Is the CCSD density matrix that of any state? H₂NPH⁺ with P–H3 at 2.4 Å, (8e, 8o)

The model geometry is planar Cs, with these bond lengths in Å: P–N 1.61; N–H1 1.02; N–H2 1.02; P–H3 1.42. Angles: H1–N–P 120°, H2–N–P 126°, H3–P–N 95°. Dihedral: H1–N–P–H3 180°. From there P–H3 is set to 2.4 Å, the pieces moving rigidly. H is the Coulomb Hamiltonian of 8 electrons in the 8 natural orbitals of a ¹A′ CASSCF/cc-pVDZ solution, with 8 inner orbitals (7 a′, 1 a″) kept full. This finite model is defined by its integrals in double precision, and its lower bounds say nothing about the continuum.

Orbitals (Cs labels; main atomic weights):
1 (a′): σ(N–H); N 2p 38%, N 2s 26%, H2 1s 21%
2 (a′): σ(N–H); N 2p 65%, H1 1s 20%
3 (a″): π(P–N); N 2p 73%, P 3p 26%
4 (a′): σ(P–H3); P 3p 54%, H3 1s 45%
5 (a′): σ*(P–H3); H3 1s 54%, P 3p 43%
6 (a″): π*(P–N); P 3p 59%, N 2p 25%, non-valence 16%
7 (a′): σ*(N–H); H1 1s 34%, H2 1s 25%, N 2p 17%
8 (a′): σ*(N–H); H2 1s 34%, N 2p 30%, non-valence 11%

The determinant Φ with occupations |22220000⟩ lies at −396.5255 hartree. E is H's lowest singlet eigenvalue, in millihartree (mEh) from there, and −E will be called the correlation energy. Which positivity conditions do the CCSD moments break, and does that take the CCSD energy below E?

Energy bounds are rounded outwards (lower ones down, upper ones up), and the Hartree–Fock, MP2, CCSD and CCSD(T) energies towards E. The bounds' gaps, and the percentages that follow, come from the printed numbers.

⟨H⟩ is linear in the one- and two-electron density matrices (the moments), so its minimum under conditions that every state obeys is a lower bound, here certified in interval arithmetic. The minimizing moments are called the optimum. With annihilators a, occupations n = a†a and their total N, ⟨B†B⟩ ≥ 0 for any linear combination B of monomials aa (D), a†a† (Q) or a†a (G). For aaa (T1) or a†aa (T2), the three-electron terms cancel in ⟨B†B + BB†⟩ ≥ 0. The moments are spin-invariant, and obey the sum rules ⟨X(N − 8)⟩ = ⟨XS_z⟩ = 0 for X = 1 or a†a.

Full CI (924 ¹A′ functions) gives a state Ψ with the leading weights |22220000⟩ 0.822, |22202000⟩ 0.132, |22020200⟩ 0.017, |11220011⟩ 0.0046, |12120110⟩ 0.0039, |21120101⟩ 0.0035. Ψ proves E ≤ −143.936 and is numerically exact, so a lower bound's gap to that is its own slack. MP2, CCSD (iterated from the CISD amplitudes) and CCSD(T) are floating-point values for the same H, on the restricted Hartree–Fock solution that Φ relaxes to. Its HOMO–LUMO gap is 0.39 hartree. In mEh from Φ, it lies at −0.716, MP2 at −98.609, CCSD at −143.258 and CCSD(T) at −143.650.

The CCSD moments are symmetrized matrix elements between its left (Λ) and right states. They obey the sum rules and give its energy, but since the two states differ, squares need not be positive. Like the optima, they are uncertified. In this selection, n with no arrow counts both spins, and S is an orbital's spin.
rounded mean of | Ψ | CCSD | DQG+T1+T2 | DQG
n₁ | 1.980 | 1.980 | 1.980 | 1.977
n₂ | 1.979 | 1.980 | 1.979 | 1.977
n₃ | 1.948 | 1.949 | 1.948 | 1.939
n₄ | 1.721 | 1.723 | 1.721 | 1.718
n₅ | 0.279 | 0.277 | 0.279 | 0.283
n₆ | 0.052 | 0.051 | 0.052 | 0.060
n₇ | 0.021 | 0.021 | 0.021 | 0.023
n₈ | 0.019 | 0.019 | 0.020 | 0.023
a†₅↑a†₅↓a₄↓a₄↑ | −0.345 | −0.344 | −0.345 | −0.346
a†₆↑a†₆↓a₃↓a₃↑ | −0.140 | −0.139 | −0.140 | −0.148
a†₈↑a†₈↓a₂↓a₂↑ | −0.058 | −0.058 | −0.059 | −0.067
S₃·S₆ | −0.005 | −0.005 | −0.005 | −0.005
S₂·S₈ | −0.005 | −0.005 | −0.005 | −0.004

An eigenvalue is the least value of a condition's mean square over B with coefficients of norm 1. For the CCSD moments:
condition | eigenvalue | its operator B
D | −0.00012 | 0.90 a₆↓a₆↑ − 0.34 a₅↓a₅↑ − 0.17 a₇↓a₇↑ − 0.13 a₄↓a₄↑ + 0.13 a₃↓a₃↑ + …
Q | −0.00017 | 0.61 a†₃↑a†₃↓ − 0.49 a†₄↑a†₄↓ − 0.34 a†₂↑a†₄↓ + 0.34 a†₂↓a†₄↑ − 0.24 a†₂↑a†₂↓ + …
G | −0.00044 | 0.53 a†₃↑a₆↑ − 0.53 a†₃↓a₆↓ + 0.42 a†₄↑a₅↑ − 0.42 a†₄↓a₅↓ − 0.16 a†₅↑a₄↑ + …
T1 | above −10⁻⁵ | –
T2 | −0.0018 | 0.50 n₅↑a₄↑ + 0.50 n₅↓a₄↑ − 0.47 a†₄↓a₅↓a₅↑ − 0.38 n₄↓a₄↑ + 0.13 n₈↑a₄↑ + …

CCSD violates D, for example on orbitals 3 [π(P–N)], 6 [π*(P–N)] and 7 [σ*(N–H)]. Take B₁ = a₃↓a₃↑, B₂ = a₆↓a₆↑ and B₃ = a₇↓a₇↑.
rounded mean of | Ψ | CCSD
B₁†B₁ = n₃↑n₃↓ | 0.96891 | 0.96930
B₂†B₂ = n₆↑n₆↓ | 0.02055 | 0.02019
B₃†B₃ = n₇↑n₇↓ | 0.00485 | 0.00471
B₁†B₂ = a†₃↑a†₃↓a₆↓a₆↑ | −0.13991 | −0.13944
B₁†B₃ = a†₃↑a†₃↓a₇↓a₇↑ | −0.00886 | −0.00876
B₂†B₃ = a†₆↑a†₆↓a₇↓a₇↑ | 0.00223 | 0.00225
For B = B₁ + 7B₂ − B₃, the last column gives ⟨B†B⟩ = 0.96930 + 49×0.02019 + 0.00471 − 14×0.13944 + 2×0.00876 − 14×0.00225 = −0.00282, against 0.00847 in Ψ.

CCSD violates Q, for example on orbitals 1 [σ(N–H)], 3 [π(P–N)] and 6 [π*(P–N)]. Take B₁ = a†₆↑a†₆↓, B₂ = a†₃↑a†₃↓ and B₃ = a†₁↑a†₁↓.
rounded mean of | Ψ | CCSD
B₁†B₁ = (1−n₆↑)(1−n₆↓) = 1 − n₆↑ − n₆↓ + n₆↑n₆↓ | 0.96877 | 0.96916
B₂†B₂ = (1−n₃↑)(1−n₃↓) = 1 − n₃↑ − n₃↓ + n₃↑n₃↓ | 0.02042 | 0.02006
B₃†B₃ = (1−n₁↑)(1−n₁↓) = 1 − n₁↑ − n₁↓ + n₁↑n₁↓ | 0.00440 | 0.00427
B₁†B₂ = a₆↓a₆↑a†₃↑a†₃↓ = a†₃↑a†₃↓a₆↓a₆↑ | −0.13991 | −0.13944
B₁†B₃ = a₆↓a₆↑a†₁↑a†₁↓ = a†₁↑a†₁↓a₆↓a₆↑ | −0.01422 | −0.01408
B₂†B₃ = a₃↓a₃↑a†₁↑a†₁↓ = a†₁↑a†₁↓a₃↓a₃↑ | 0.00265 | 0.00264
For B = B₁ + 7B₂ − B₃, the last column gives ⟨B†B⟩ = 0.96916 + 49×0.02006 + 0.00427 − 14×0.13944 + 2×0.01408 − 14×0.00264 = −0.00459, against 0.00635 in Ψ.

CCSD violates G, for example on orbitals 3 [π(P–N)], 4 [σ(P–H3)], 5 [σ*(P–H3)] and 6 [π*(P–N)]. Take B₁ = a†₅↓a₃↓ and B₂ = a†₄↑a₆↑.
rounded mean of | Ψ | CCSD
B₁†B₁ = n₃↓(1−n₅↓) = n₃↓ − n₃↓n₅↓ | 0.838752 | 0.836590
B₂†B₂ = (1−n₄↑)n₆↑ = n₆↑ − n₄↑n₆↑ | 0.003846 | 0.000358
B₁†B₂ = a†₃↓a₅↓a†₄↑a₆↑ = a†₃↓a†₄↑a₆↑a₅↓ | 0.016489 | 0.017555
In the last column the cross term's size exceeds the Cauchy–Schwarz limit √(0.836590×0.000358) = 0.017306. For B = B₁ − 44B₂, ⟨B†B⟩ = 0.836590 + 1936×0.000358 − 88×0.017555 = −0.015162, against 6.833576 in Ψ.

CCSD violates T2, for example on orbitals 3 [π(P–N)], 4 [σ(P–H3)] and 5 [σ*(P–H3)]. Take B₁ = a†₄↓a₅↓a₅↑, B₂ = n₃↑a₄↑, B₃ = n₅↑a₄↑ and B₄ = n₅↓a₄↑, with {B₁†, B₂} = 0 (braces are anticommutators).
rounded mean of | Ψ | CCSD
{B₁†, B₁} = (1−n₄↓)n₅↑n₅↓ + n₄↓(1−n₅↑)(1−n₅↓) = n₄↓ − n₄↓n₅↑ − n₄↓n₅↓ + n₅↑n₅↓ | 0.99777 | 0.99790
{B₂†, B₂} = n₃↑n₄↑ + n₃↑(1−n₄↑) | 0.97425 | 0.97462
{B₃†, B₃} = n₄↑n₅↑ + (1−n₄↑)n₅↑ | 0.13945 | 0.13845
{B₄†, B₄} = n₄↑n₅↓ + (1−n₄↑)n₅↓ | 0.13945 | 0.13845
{B₁†, B₃} = a†₅↑a₅↑a₄↑a†₅↑a†₅↓a₄↓ = −a†₅↑a†₅↓a₄↓a₄↑ | 0.34474 | 0.34392
{B₁†, B₄} = a†₅↓a₅↓a₄↑a†₅↑a†₅↓a₄↓ = −a†₅↑a†₅↓a₄↓a₄↑ | 0.34474 | 0.34392
{B₂†, B₃} = n₃↑n₄↑n₅↑ + n₃↑(1−n₄↑)n₅↑ = n₃↑n₅↑ | 0.13549 | 0.13803
{B₂†, B₄} = n₃↑n₄↑n₅↓ + n₃↑(1−n₄↑)n₅↓ = n₃↑n₅↓ | 0.13552 | 0.13810
{B₃†, B₄} = n₄↑n₅↑n₅↓ + (1−n₄↑)n₅↑n₅↓ = n₅↑n₅↓ | 0.13849 | 0.13753
For B = 17B₁ + 7B₂ − 25B₃ − 25B₄, the last column gives ⟨B†B + BB†⟩ = 289×0.99790 + 49×0.97462 + 625×0.13845 + 625×0.13845 − 850×0.34392 − 850×0.34392 − 350×0.13803 − 350×0.13810 + 1250×0.13753 = −0.18502, against 2.60728 in Ψ.

The lower bounds L are:
conditions | L | gap over −E | seconds
DQ | −806.195 | 460% | 0.2
DQG | −152.225 | 5.8% | 0.3
DQG+T1 | −146.195 | 1.6% | 0.6
DQG+T1+T2 | −144.252 | 0.22% | 4.4
Each comes with an identity ⟨H⟩ − L = a sum of squares, which holds for any moments that obey the sum rules. Split by condition, the certificates found give, in mEh:
certificate | moments | D | Q | G | T1 | T2 | rounding | ⟨H⟩ − L
DQ | Ψ | 330.968 | 331.291 | – | – | – | 0.000 | 662.259
DQ | CCSD | 331.907 | 331.030 | – | – | – | 0.000 | 662.937
DQG | Ψ | 0.864 | 0.727 | 6.697 | – | – | 0.001 | 8.289
DQG | CCSD | 0.813 | 0.722 | 7.432 | – | – | 0.000 | 8.967
DQG+T1 | Ψ | 0.023 | 0.093 | 1.175 | 0.967 | – | 0.001 | 2.259
DQG+T1 | CCSD | 0.024 | 0.025 | 1.875 | 1.012 | – | 0.001 | 2.937
DQG+T1+T2 | Ψ | 0.002 | 0.008 | 0.145 | 0.004 | 0.157 | 0.000 | 0.316
DQG+T1+T2 | CCSD | 0.002 | 0.007 | 0.495 | 0.012 | 0.478 | 0.000 | 0.994

CCSD is at least 0.678 mEh above E (about 0.47% of −E), although no state has its moments. CCSD(T) is at least 0.286 mEh above E (about 0.20% of −E). MP2 is at least 45.327 mEh above E (about 31% of −E).